IMS localization for one electron and a row of nuclei

(a) One electron has H = −∇² − Σ2Zᵢ/rᵢ in Rydberg units, with fixed charges Z = (2, 1, 1) on a line at x = (0, 3, 15/2). Enclose its lowest energy E₀, without the nuclei's repulsion.
(b) As in (a), with x = (0, 4, 10).
(c) As in (a), with x = (0, 16, 40).

Bounds are rounded outwards (lower ones down, upper ones up), and each ramp's cost is rounded up. Percentage gaps come from the rounded numbers as printed.

(a) Sharing the kinetic energy in proportion to the charges gives the united atom's energy. The united atom gives E₀ ≥ −(2 + 1 + 1)² = −16. To use the distances, write H = ΣJHJ − Σ|∇J|² for cut-offs J on overlapping slabs, with ΣJ² = 1. A cosine ramp of width w costs π²/(4w²) < 5/(2w²), and a slab pays for its narrower ramp. With the kinetic energy a slab's own nucleus gives at least −Z², and each other one at least −2Z over its distance from the slab.

With the ramps on [3/4, 9/4] and [7/2, 5], the slabs give
  around x = 0: −4 − 8/3 − 8/21 − 10/9 = −514/63 > −8.16
  around x = 3: −1 − 16/3 − 4/5 − 10/9 = −371/45 > −8.25
  around x = 15/2: −1 − 8/7 − 4 − 10/9 = −457/63 > −7.26
and E₀ is at least the least of these.

The 1s state of charge Z has ⟨1/r⟩ = 1/R − (1/R + Z)e^(−2ZR) about a point at distance R. The 1s state at x = 0 gives E₀ ≤ −4 − 2/3 + 14e^(−12)/3 − 4/15 + 64e^(−30)/15 < −4.93.

So −8.25 ≤ E₀ ≤ −4.93, a gap of 67% of the upper bound's size.

(b) The united atom gives E₀ ≥ −(2 + 1 + 1)² = −16.

With the ramps on [1, 5/2] and [5, 13/2], the slabs give
  around x = 0: −4 − 4/3 − 4/15 − 10/9 = −302/45 > −6.72
  around x = 4: −1 − 4 − 4/7 − 10/9 = −421/63 > −6.69
  around x = 10: −1 − 4/5 − 2 − 10/9 = −221/45 > −4.92
and E₀ is at least the least of these.

The 1s state at x = 0 gives E₀ ≤ −4 − 1/2 + 9e^(−16)/2 − 1/5 + 21e^(−40)/5 < −4.69.

So −6.72 ≤ E₀ ≤ −4.69, a gap of 43% of the upper bound's size.

(c) The united atom gives E₀ ≥ −(2 + 1 + 1)² = −16.

With the ramps on [2, 8] and [30, 35], the slabs give
  around x = 0: −4 − 1/4 − 1/16 − 5/72 = −631/144 > −4.382
  around x = 16: −1 − 2 − 2/5 − 1/10 = −7/2 = −3.5
  around x = 40: −1 − 2/15 − 1/7 − 1/10 = −289/210 > −1.377
and E₀ is at least the least of these.

The 1s state at x = 0 gives E₀ ≤ −4 − 1/8 + 33e^(−64)/8 − 1/20 + 81e^(−160)/20 < −4.174.

So −4.382 ≤ E₀ ≤ −4.174, a gap of 5.0% of the upper bound's size.